Handy–Bessis bounds for the potential −5/r − r² inside a hard wall at r = 4 (four dimensions, ℓ = 0)

A particle in four dimensions has H = p² + V(r) inside a hard wall at r = 4, with V = −5/r − r² and ħ = 2m = 1. Its angular momentum is ℓ = 0. Bound the lowest level of this sector, E₀.

Bounds, including derived ones, are rounded outwards (lower ones down, upper ones up). Widths and widening factors come from the printed numbers.

The reduced radial function u obeys −u″ + Uu = Eu, with U = 0.75r⁻² − 5r⁻¹ − r², and vanishes at the origin like r^(3/2). The lowest state has no node, so μₜ = ∫rᵗ Gu dr, with G = r^(3/2), are the moments of a positive measure. For a test function Gh, (H − E)Gh = GR with
  R = −h″ − 3r⁻¹h′ + (−r² − 5r⁻¹ − E)h.
At E = E₀, ∫GRu dr = −σh(4), where σ = r^(3/2) |u′| at r = 4. Taking h = rᵗ gives
  −μₜ₊₂ − Eμₜ − 5μₜ₋₁ − t(t + 2)μₜ₋₂ + σ·4ᵗ = 0
With μ₀ = 1, in terms of E, μ₁, μ₋₁ and μ₂,
  σ = E + 5μ₋₁ + μ₂
  μ₃ = −5 + 4E − Eμ₁ + 17μ₋₁ + 4μ₂
  μ₄ = −8 + 16E − 5μ₁ + 80μ₋₁ + 16μ₂ − Eμ₂
  μ₅ = 69E − 4E² − 15μ₁ + E²μ₁ + 320μ₋₁ − 17Eμ₋₁ + 59μ₂ − 4Eμ₂

Their Hankel matrix must be positive, also when weighted by 4r⁻¹ − 1. For instance,
  μ₁μ₃ − μ₂² = −5μ₁ + 4Eμ₁ − Eμ₁² + 4μ₁μ₂ + 17μ₁μ₋₁ − μ₂² ≥ 0
  μ₂μ₄ − μ₃² = −25 + 40E − 16E² − 10Eμ₁ + 8E²μ₁ + 32μ₂ − 16Eμ₂ + 170μ₋₁ − 136Eμ₋₁ − E²μ₁² − 5μ₁μ₂ + 8Eμ₁μ₂ + 34Eμ₁μ₋₁ − Eμ₂² − 56μ₂μ₋₁ − 289μ₋₁² ≥ 0
Where that fails, some h has R > 0 and is not negative at a wall, which the integral above forbids at E₀. At E = −10.5,
  h = r⁴ − 100r³ + 550r² − 775r + 462
  h′ = 4r³ − 300r² + 1100r − 775
  h″ = 12r² − 600r + 1100
  R = −r⁶ + 100r⁵ − 539.5r⁴ − 280r³ + 5789r² − 9387.5r + 4326 + 15r⁻¹
R is positive for 0 < r < 4, with minimum 12 at r ≈ 1.06. As h > 0 too, the local energy E + R/h exceeds E, and E₀ > −10.5 (Barta).
At E = −9.1,
  h = −r⁸ + 20r⁷ − 100r⁶ − 200r⁵ + 3400r⁴ − 12680r³ + 23210r² − 21667r + 8684.5
  h′ = −8r⁷ + 140r⁶ − 600r⁵ − 1000r⁴ + 13600r³ − 38040r² + 46420r − 21667
  h″ = −56r⁶ + 840r⁵ − 3000r⁴ − 4000r³ + 40800r² − 76080r + 46420
  R = r¹⁰ − 20r⁹ + 90.9r⁸ + 387r⁷ − 4330r⁶ + 10100r⁵ + 13530r⁴ − 103721r³ + 184326.5r² − 123019.7r + 1683.95 + 21578.5r⁻¹
R is positive for 0 < r < 4, with minimum 1.6 at r ≈ 3.37. Also h > 0, so E₀ > −9.1.
At E = −8.8,
  h = −r⁶ + 10r⁵ − 21r⁴ − 86.4r³ + 463r² − 777.5r + 463.7
  h′ = −6r⁵ + 50r⁴ − 84r³ − 259.2r² + 926r − 777.5
  h″ = −30r⁴ + 200r³ − 252r² − 518.4r + 926
  R = r⁸ − 10r⁷ + 12.2r⁶ + 179.4r⁵ − 649.8r⁴ − 227.82r³ + 4546.7r² − 7861r + 4264.06 + 14r⁻¹
R is positive for 0 < r < 4, with minimum 0.078 at r ≈ 3.01. Here h(4) = 0.1, and h changes sign at r ≈ 1.64 and just inside the wall. Kept only where h < 0, so that hR < 0, the test function is a trial state of energy below E, so E₀ < −8.8.
At E = −8.96,
  h = r⁸ − 22r⁷ + 200r⁶ − 990r⁵ + 2957r⁴ − 5534r³ + 6411r² − 4307.2r + 1308.84
  h′ = 8r⁷ − 154r⁶ + 1200r⁵ − 4950r⁴ + 11828r³ − 16602r² + 12822r − 4307.2
  h″ = 56r⁶ − 924r⁵ + 6000r⁴ − 19800r³ + 35484r² − 33204r + 12822
  R = −r¹⁰ + 22r⁹ − 191.04r⁸ + 787.88r⁷ − 1135r⁶ − 2950.4r⁵ + 15433.72r⁴ − 25412.44r³ + 12835.72r² + 12362.488r − 18024.7936 + 6377.4r⁻¹
R is positive for 0 < r < 4, with minimum 0.23 at r ≈ 3.04. Here h(4) = 0.04, and h changes sign at r ≈ 1.20 and just inside the wall, so E₀ < −8.96.
The table has the best bounds found as more moments are used, each with an exactly checked h. Diagonalization guides the search for E. The interval's width is relative to the first excitation energy in this sector, E₁ − E₀ ≈ 4.19.

moments up to | matrix size | E₀ | width | seconds
r² | 2 | none | — | 0.01
r⁴ | 3 | [−17.9, −4.3] | 3.2 | 0.04
r⁶ | 4 | [−10.1, −6.1] | 0.95 | 0.03
r⁸ | 5 | [−9.10, −8.82] | 0.067 | 0.04
r¹⁰ | 6 | [−9.07, −8.971] | 0.024 | 0.04
r¹² | 7 | [−9.0061, −9.0020] | 9.8×10⁻⁴ | 0.05
r¹⁴ | 8 | [−9.0049, −9.0035] | 3.3×10⁻⁴ | 0.06
r¹⁶ | 9 | [−9.004388, −9.004334] | 1.3×10⁻⁵ | 0.08
r²⁰ | 11 | [−9.00435575, −9.00435525] | 1.2×10⁻⁷ | 0.1

With moments up to r⁸: leaving out the matrix weighted by 4r⁻¹ − 1 widens the interval to [−10.1, −8.82], by a factor of 4.6.

E₀ is concave in the coefficient of r² in V, with slope ⟨r²⟩. The same method gives E₀ ≥ −9.3978678 at −1.04 and E₀ ≥ −8.6146499 at −0.96. The chords to E₀ ≤ −9.00435525 at −1 put ⟨r²⟩ in [9.742, 9.838], and diagonalization gives 9.791.

Let E* be the lowest level for ℓ = 1. With test functions r^(5/2) h, and now μₜ = ∫rᵗ r^(5/2) u dr and σ = r^(5/2) |u′| at r = 4,
  R = −h″ − 5r⁻¹h′ + (−r² − 5r⁻¹ − E)h
  −μₜ₊₂ − Eμₜ − 5μₜ₋₁ − t(t + 4)μₜ₋₂ + σ·4ᵗ = 0
  σ = E + 5μ₋₁ + μ₂
  μ₃ = −5 + 4E − Eμ₁ + 15μ₋₁ + 4μ₂
  μ₄ = −12 + 16E − 5μ₁ + 80μ₋₁ + 16μ₂ − Eμ₂
At E = −8.85,
  h = r⁶ − 10r⁵ + 35r⁴ − 90r³ + 342r² − 824.1r + 768.42
  h′ = 6r⁵ − 50r⁴ + 140r³ − 270r² + 684r − 824.1
  h″ = 30r⁴ − 200r³ + 420r² − 540r + 684
  R = −r⁸ + 10r⁷ − 26.15r⁶ − 3.5r⁵ − 42.25r⁴ + 302.6r³ + 1588.28r² − 7113.285r + 6817.017 + 278.4r⁻¹
R is positive for 0 < r < 4, with minimum 0.086 at r ≈ 3.38. Also h > 0, so E* > −8.85.
At E = −8.57,
  h = −r⁶ + 110r⁴ − 742r³ + 2057r² − 2718r + 1384.1
  h′ = −6r⁵ + 440r³ − 2226r² + 4114r − 2718
  h″ = −30r⁴ + 1320r² − 4452r + 4114
  R = r⁸ − 118.57r⁶ + 747r⁵ − 1054.3r⁴ − 4190.94r³ + 16434.39r² − 17996.26r + 767.737 + 6669.5r⁻¹
R is positive for 0 < r < 4, with minimum 0.30 at r ≈ 3.68. Here h(4) = 0.1, and h changes sign at r ≈ 1.33 and just inside the wall, so E* < −8.57.
Moments up to r²⁰ put E* in [−8.67253576, −8.67253556], and E* − E₀ in [0.33181949, 0.33182019].